Thermal correlation of the spin-½ Heisenberg ferromagnet in a field on the edge-decorated honeycomb lattice at T = 10

The infinite edge-decorated honeycomb lattice has sites A to E in each cell (x,y). The bonds are A–B, A–C, A–E(0,−1), B–D(−1,0), C–D, D–E and their translates, where a bare letter means cell 0. Each site has Pauli matrices σ = (X, Y, Z), and H is the sum of −σᵢ·σⱼ over bonds and −2 Zᵢ over sites. Bound ⟨Z₁Z₂⟩, where spin 1 is on A and spin 2 is on B, in any equilibrium state at temperature T = 10 that has all of H's symmetries.

Bounds are rounded outwards (lower ones down, upper ones up), unless marked "about". Gaps come from the printed numbers.

In equilibrium no local operator a can lower the free energy, which gives the energy–entropy balance ⟨a†[H,a]⟩/T ≥ ⟨a†a⟩ ln(⟨a†a⟩/⟨aa†⟩). The right side is convex, and so at least its tangent (1 + t)⟨a†a⟩ − c⟨aa†⟩ whenever c ≥ eᵗ.

Number the nearby sites 3 = C, 4 = E(0,−1), 5 = D(−1,0). Then [H, X₁] = 2iZ₁Y₂ − 2iY₁Z₂ + 2iZ₁Y₃ − 2iY₁Z₃ + 2iZ₁Y₄ − 2iY₁Z₄ − 4iY₁ and [H, Z₁] = 2iY₁X₂ − 2iX₁Y₂ + 2iY₁X₃ − 2iX₁Y₃ + 2iY₁X₄ − 2iX₁Y₄, and so on. Symmetry, with complex conjugation, reduces the averages needed below to m₁ = ⟨Z₁Z₂⟩, m₂ = ⟨Z₂⟩, m₃ = ⟨Z₁⟩, m₄ = ⟨X₁X₂⟩, m₅ = ⟨X₁X₂Z₅⟩, m₆ = ⟨Z₁Z₂Z₅⟩, m₇ = ⟨Z₁Z₅⟩, m₈ = ⟨X₁X₂Z₃⟩, m₉ = ⟨Z₁Z₂Z₃⟩, m₁₀ = ⟨Z₂Z₃⟩, m₁₁ = ⟨X₁Z₂X₅⟩, m₁₂ = ⟨X₁X₅⟩ and m₁₃ = ⟨Z₁X₂X₃⟩. Each inequality is scaled to whole numbers.

For a lower bound:
a = X₂ + iY₂ + Z₁X₂ + iZ₁Y₂ has ⟨a†a⟩ = 4 − 4m₁ − 4m₂ + 4m₃, ⟨aa†⟩ = 4 + 4m₁ + 4m₂ + 4m₃ and ⟨a†[H,a]⟩ = −24 + 32m₁ + 24m₂ − 32m₃ + 40m₄ + 8m₅ + 8m₆ − 8m₇ − 16m₈, and with t = −1/8, c = 23/26 gives −307 + 1331m₁ + 1227m₂ − 411m₃ + 520m₄ + 104m₅ + 104m₆ − 104m₇ − 208m₈ ≥ 0.
a = X₁ + X₁Z₂ + iY₁ + iY₁Z₂ has ⟨a†a⟩ = 4 − 4m₁ + 4m₂ − 4m₃, ⟨aa†⟩ = 4 + 4m₁ + 4m₂ + 4m₃ and ⟨a†[H,a]⟩ = −24 + 40m₁ − 40m₂ + 24m₃ + 40m₄ − 8m₅ + 16m₈ + 16m₉ − 16m₁₀, and with t = −1/4, c = 11/14 gives −79 + 355m₁ − 135m₂ + 299m₃ + 140m₄ − 28m₅ + 56m₈ + 56m₉ − 56m₁₀ ≥ 0.
a = X₁X₂ − iX₁Y₂ − iY₁X₂ − Y₁Y₂ has ⟨a†a⟩ = 4 + 4m₁ + 4m₂ + 4m₃, ⟨aa†⟩ = 4 + 4m₁ − 4m₂ − 4m₃ and ⟨a†[H,a]⟩ = 32 + 56m₁ + 48m₂ + 40m₃ + 24m₄ + 8m₅ + 8m₆ + 8m₇ + 16m₈ + 16m₉ + 16m₁₀, and with t = 1, c = 11/4 gives 31 + 43m₁ − 71m₂ − 75m₃ + 12m₄ + 4m₅ + 4m₆ + 4m₇ + 8m₈ + 8m₉ + 8m₁₀ ≥ 0.
a = X₂ − iY₂ − X₁Z₂ + iY₁Z₂ has ⟨a†a⟩ = 4 + 2m₂ + 2m₃ + 4m₄, ⟨aa†⟩ = 4 − 2m₂ − 2m₃ − 4m₄ and ⟨a†[H,a]⟩ = 24 + 20m₁ + 24m₂ + 20m₃ + 36m₄ + 12m₅ + 8m₈ + 4m₁₁ + 8m₁₂ − 8m₁₃, and with t = 1, c = 11/4 gives 54 + 20m₁ − 71m₂ − 75m₃ − 154m₄ + 12m₅ + 8m₈ + 4m₁₁ + 8m₁₂ − 8m₁₃ ≥ 0.
a = X₁X₂ + iX₁Y₂ + iY₁X₂ − Y₁Y₂ has ⟨a†a⟩ = 4 + 4m₁ − 4m₂ − 4m₃, ⟨aa†⟩ = 4 + 4m₁ + 4m₂ + 4m₃ and ⟨a†[H,a]⟩ = −32 − 8m₁ + 16m₂ + 24m₃ + 24m₄ − 8m₅ − 8m₆ + 8m₇ − 16m₈ − 16m₉ + 16m₁₀, and with t = −1, c = 3/8 gives −17 + 7m₁ + 31m₂ + 39m₃ + 24m₄ − 8m₅ − 8m₆ + 8m₇ − 16m₈ − 16m₉ + 16m₁₀ ≥ 0.
Added with weights 3, 11, 17, 26, 30, these make −369 + 9359m₁ + 73m₂ + m₃ + 20m₄ + 144m₅ + 140m₆ − 4m₇ − 144m₈ + 272m₉ + 104m₁₁ + 208m₁₂ − 208m₁₃ ≥ 0. As no m exceeds 1 in size, m₁ ≥ −949/9359, about −0.101.

For an upper bound:
a = X₁X₂ + Y₁Y₂ has ⟨a†a⟩ = 2 − 2m₁, ⟨aa†⟩ = 2 − 2m₁ and ⟨a†[H,a]⟩ = 12m₁ + 12m₄ − 4m₇ − 8m₁₀, and with t = 0, c = 1 gives 3m₁ + 3m₄ − m₇ − 2m₁₀ ≥ 0.
a = X₂ + iY₂ − Z₁X₂ − iZ₁Y₂ has ⟨a†a⟩ = 4 + 4m₁ − 4m₂ − 4m₃, ⟨aa†⟩ = 4 − 4m₁ + 4m₂ − 4m₃ and ⟨a†[H,a]⟩ = −8 + 8m₂ + 24m₄ − 8m₅ − 8m₆ + 8m₇ − 16m₈, and with t = 1/8, c = 17/15 gives −23 − 271m₁ + 295m₂ − m₃ + 72m₄ − 24m₅ − 24m₆ + 24m₇ − 48m₈ ≥ 0.
a = X₂ − iY₂ + Z₁X₂ − iZ₁Y₂ has ⟨a†a⟩ = 4 + 4m₁ + 4m₂ + 4m₃, ⟨aa†⟩ = 4 − 4m₁ − 4m₂ + 4m₃ and ⟨a†[H,a]⟩ = 24 + 32m₁ + 24m₂ + 32m₃ + 24m₄ + 8m₅ + 8m₆ + 8m₇ + 16m₈, and with t = 1, c = 11/4 gives 27 − 79m₁ − 83m₂ + 31m₃ + 12m₄ + 4m₅ + 4m₆ + 4m₇ + 8m₈ ≥ 0.
a = X₂ − X₁ + iY₁Z₂ − iZ₁Y₂ has ⟨a†a⟩ = 4 + 4m₁, ⟨aa†⟩ = 4 − 4m₁ − 8m₄ and ⟨a†[H,a]⟩ = 16 + 28m₁ + 16m₂ + 16m₃ + 24m₄ + 4m₇ + 8m₁₀, and with t = 1, c = 11/4 gives 23 − 81m₁ + 8m₂ + 8m₃ − 98m₄ + 2m₇ + 4m₁₀ ≥ 0.
a = X₁ + X₁Z₂ − iY₁ − iY₁Z₂ has ⟨a†a⟩ = 4 + 4m₁ + 4m₂ + 4m₃, ⟨aa†⟩ = 4 − 4m₁ + 4m₂ − 4m₃ and ⟨a†[H,a]⟩ = 24 + 40m₁ + 40m₂ + 24m₃ + 24m₄ + 8m₅ + 16m₈ + 16m₉ + 16m₁₀, and with t = 1, c = 11/4 gives 27 − 75m₁ + 35m₂ − 83m₃ + 12m₄ + 4m₅ + 8m₈ + 8m₉ + 8m₁₀ ≥ 0.
Added with weights 53, 5, 22, 9, 9, these make 929 − 4338m₁ + 36m₂ + 2m₃ + 9m₄ + 4m₅ − 32m₆ + 173m₇ + 8m₈ + 72m₉ + 2m₁₀ ≥ 0. As no m exceeds 1 in size, m₁ ≤ 1267/4338, about 0.292.

Imposing this for every a on k connected sites, at 12 equally spaced t up to ±0.6875, with stationarity and positive density matrices on k + 1 sites, is a semidefinite program. Gaps are relative to the last interval's midpoint, 0.142.
k | shapes of k sites | unknown averages | m₁ ≥ | m₁ ≤ | gap | time
1 | 2 | 4 | −0.607 | 1.000 | 1132% | 0.09 s
2 | 1 | 14 | 0.076 | 0.212 | 96% | 0.1 s
3 | 2 | 42 | 0.113 | 0.171 | 41% | 2 s

At k = 3, the range is [−0.815, 1.000] without the balance inequalities, [0.102, 0.334] with only the negative t, [0.078, 0.172] with only the positive t, and [0.110, 0.172] with four t up to ±0.5625. Leaving out stationarity changes neither end by as much as 0.001. At other temperatures, with the t spaced to suit, it is [0.025, 0.029] at T = 40, [0.052, 0.067] at T = 20, [0.281, 0.451] at T = 5 and [0.655, 0.837] at T = 5/2.